C⁵⁺ beside a point charge of −1 at a separation of 0.5, lowest π state: finding a lower bound with a short, complete proof

An electron moves around two fixed point charges on the z axis: A, of charge 6, at z = −0.25, and B, of charge −1, at z = 0.25. Its distances are a from A and b from B. E is the lowest level with angular momentum 1 about the z axis. In atomic units, without the constant Coulomb energy between A and B,
  H = −∇²/2 + V, with V = 1/b − 6/a.
A large variational calculation gives a computed E, which guides the searches but is not used in the proofs. The task is to prove a lower bound without a basis set, and to find an upper bound.

Use the prolate spheroidal coordinates λ = 2(a + b) and μ = 2(a − b), and let p = λ² − μ², so that λ ≥ 1, −1 ≤ μ ≤ 1 and V = 28μ/p − 20λ/p. The lowest state is unique and has no nodes beyond those that its symmetry forces, so it is χ times a function of λ and μ, where χ = x + iy. As ∇²χ = 0, ∇²(χf) = χΔf, where Δf = ∇²f + 2∇χ·∇f/χ. Then
  |∇λ|² = 16(λ² − 1)/p, |∇μ|² = 16(1 − μ²)/p, ∇λ·∇μ = 0, Δλ = 64λ/p, Δμ = −64μ/p.

The local energy of φ = χ exp(−S) is
  W = Hφ/φ = V + ΔS/2 − |∇S|²/2.
For any state ψ of this form, integration by parts gives ⟨ψ|H − W|ψ⟩ = ∫|∇ψ − ψ∇φ/φ|²/2 ≥ 0, so E ≥ inf W (Barta's inequality). Here S must be finite inside the region. It may have cusps, but no kink across a surface, which would add a delta function to W. To be checked by hand, the proof must be short, so allow at most 20 terms in the numerator of W minus a constant, as one fraction in λ and μ. Limits are for ε → 0⁺. Proved bounds are rounded outwards, the window comes from the printed bounds, and its percentage is rounded up.

A beam search adds simple terms to S one at a time, within that limit, with constants sized from the variational calculation. At each step it keeps up to three forms of S, judged by their gap to the computed E and the length of the numerator, and in all it tries about 110. The steps below retrace the start of the winning form, and show in hindsight that all but the last fall short of the final bound. Each new term is compared with others that are picked afterwards, from those that do clearly worse, or from the best few of those that are too long for the search.

Start with S = αλ + βμ, for which
  W = −8α²(λ² − 1)/p − 8β²(1 − μ²)/p + 4(8α − 5)λ/p + 4(7 − 8β)μ/p.
A search over simple configurations finds a few that bound inf W from above.
  At λ = 1, μ = ε − 1 (at A), εW tends to C₁ = 16α + 16β − 24, which must not be negative.
  At λ = 1/ε + 1, μ = 1 (far away, on the axis, on the side of B), W tends to W₁ = −8α².
  At λ = 1, μ = 0 (between A and B, in the midplane), W is W₂ = −8β² + 32α − 20.
So inf W ≤ 4W₁/5 + W₂/5 + C₁/6 = −32α²/5 − 8β²/5 + 136α/15 + 8β/3 − 8 = −331/90 − (24α − 17)²/90 − 2(6β − 5)²/45. Whatever the coefficients, that is at most −3.67.

Some candidates for a term γf, with all the coefficients optimized (computed):
  f | terms in the numerator | best γ | inf W
  μ⁴/λ² | 15 | 0.0038 | −3.78
  μ²/(10 + λ) | 24 | 0.20 | −3.73
  ln(2 + λ + μ) | 15 | 0.18 | −3.43
  ln(λ) | 7 | 0.068 | −3.40
  1/λ | 9 | −0.15 | −3.46
The winning form has f = ln(λ), for which Δf = 16(1/λ² + 3)/p, so that S = αλ + βμ + γ ln(λ) and
  W = −8γ(λ² − 1)/(λ²p) + 32γ/p − 8β²(1 − μ²)/p + 4(8α − 5)λ/p + 4(7 − 8β)μ/p − 8(γ/λ + α)²(λ² − 1)/p.
A search over simple configurations finds a few that bound inf W from above.
  At λ = 3, μ = −0.5 (0.63 from A), W is W₁ = −256α²/35 − 512αγ/105 − 24β²/35 − 256γ²/315 + 384α/35 + 64β/35 + 128γ/45 − 296/35.
  At λ = 2, μ = −1/3 (0.42 from A), W is W₂ = −216α²/35 − 216αγ/35 − 64β²/35 − 54γ²/35 + 576α/35 + 96β/35 + 234γ/35 − 444/35.
  At λ = 7, μ = 0 (in the midplane), W is W₃ = −384α²/49 − 768αγ/343 − 8β²/49 − 384γ²/2401 + 32α/7 + 1184γ/2401 − 20/7.
So inf W ≤ 19W₁/50 + 6W₂/25 + 19W₃/50 = −44336α²/6125 − 538288αγ/128625 − 4664β²/6125 − 1998524γ²/2701125 + 1232α/125 + 1184β/875 + 7759924γ/2701125 − 918/125, which is concave. Whatever the coefficients, that is at most −3.386.

Some candidates for a term δf, with all the coefficients optimized (computed):
  f | terms in the numerator | best δ | inf W
  ln(10 + λ − μ) | 21 | 0.19 | −3.393
  μ² | 9 | 0.021 | −3.370
  μ⁴ | 12 | 0.0058 | −3.394
  λ/(10 + λ) | 19 | 0.19 | −3.392
The winning form has f = μ², for which Δf = 32(1 − 5μ²)/p, so that S = αλ + βμ + γ ln(λ) + δμ².
The winning form has one more term, 1/λ, which raises inf W to about −3.3627 (computed). But no short proof is found beyond this step, so stop here.
This step's optimum has α ≈ 0.649, β ≈ 0.852, γ ≈ 0.0608 and δ ≈ 0.0214. To leave room to round the coefficients, aim for E ≥ −3.372.

Round the coefficients to fractions one at a time, optimizing the rest again. Repeat with larger denominators, and keep the shortest proof found. With S = 0.649λ + 0.854μ + 0.06 ln(λ) + 0.022μ²,
  p(V + 3.372) = 3.372λ² − 20λ + 28μ − 3.372μ²
  pΔS/2 = 0.48/λ² + 1.44 + 20.768λ + 0.352 − 27.328μ − 1.76μ²
  p|∇S|²/2 = 8(0.06/λ + 0.649)²(λ² − 1) + 8(1 − μ²)(0.854 + 0.044μ)²
The variables separate, as p(W + 3.372) = F + G with
  F = 0.5088/λ² + 0.62304/λ + 4.780808 + 0.14496λ + 0.002392λ²
  G = 0.352 + 0.672μ − 5.132μ² − 8(1 − μ²)(0.854 + 0.044μ)²
Numerically, F is lowest near λ = 2.55, at 5.4886, and G near μ = −0.06, at −5.4844. As p > 0, it is enough to prove F ≥ 5.487 and G ≥ −5.487.
Clearing the denominators of F,
  N = 125000λ²(F − 5.487) = 63600 + 77880λ − 88274λ² + 18120λ³ + 299λ⁴
Put λ = 1 + w, with w ≥ 0. Then
  N = 71625 − 43112w − 32120w² + 19316w³ + 299w⁴
Rounding each coefficient down gives N ≥ Q, where
  Q = 71600 − 43200w − 32200w² + 19300w³ + 299w⁴
    Its terms come closest to cancelling near w = 1.6, so try simple squares, including some that are small there, and choose among them by linear programming:
    = 10(11 − 7w)²(59 + 20w) + w(2590 + 73w)(3 − 2w)² + 210 + 150w + 113w² + 16w³ + 7w⁴
Clearing the denominators of G,
  M = 125000(5.487 + G) = 559 + 8848μ + 85880μ² + 75152μ³ + 1936μ⁴
Put μ = 2v − 1, with 0 ≤ v ≤ 1. Then
  M = 4375 + 109600v − 511840v² + 539264v³ + 30976v⁴
    Its terms come closest to cancelling near v = 0.47, so try simple squares, including some that are small there, and choose among them by linear programming:
    = 10v(200 + 13v)(7 − 15v)² + 1450(1 − 2v)²(3 + 20v) + 25 + 390v² + 564v³ + 1726v⁴
In the final forms, every term is a product of squares and of factors that are nonnegative in the allowed ranges, so W ≥ −3.372 everywhere, and E ≥ −3.372.

For an upper bound, try ψ = χP exp(−S), with S = αλ and P a polynomial. With the parameters optimized (computed), a constant polynomial gives −2.8940.
For one more term in it, 10 candidates are tried. The best, and a few of those that do clearly worse, would give:
  λ²: −2.8942
  μ²: −2.8944
  λ: −2.8942
  μ: −3.3179
Keep μ.
The other nine are tried for the next term, and are listed in the same way:
  λ²: −3.3179
  λμ²: −3.3446
  μ²: −3.3528
  μ⁴: −3.3435
Keep μ².

Take S = 2λ/3 and P = 9 − 8μ + 3μ². By the variational principle E ≤ ⟨WP² + |∇P|²/2⟩/⟨P²⟩, where ⟨X⟩ is the mean of X with weight |χ|² exp(−2S). Here
  W = V + ΔS/2 − |∇S|²/2 = 4(8 + 3λ + 63μ − 8λ²)/(9p)
  P² = 81 − 144μ + 118μ² − 48μ³ + 9μ⁴
  |∇P|²/2 = 32(16 − 24μ − 7μ² + 24μ³ − 9μ⁴)/p
The volume element times |χ|² is proportional to (1 − μ²)(λ² − 1)(λ² − μ²), with μ from −1 to 1 and λ from 1 to ∞. Every integrand is then a polynomial times exp(−kλ), and the integrals Aₙ of λⁿ exp(−kλ) obey Aₙ = A₀ + nAₙ₋₁/k.
With the exact means, ⟨P²⟩ ≈ 104.760 and ⟨WP² + |∇P|²/2⟩ ≈ −351.227, which proves E ≤ −3.3526.

Together, −3.372 ≤ E ≤ −3.3526, a window of 0.0194. The continuum for this symmetry starts at 0, so the state is bound, and the window is at most 0.58% of its binding energy.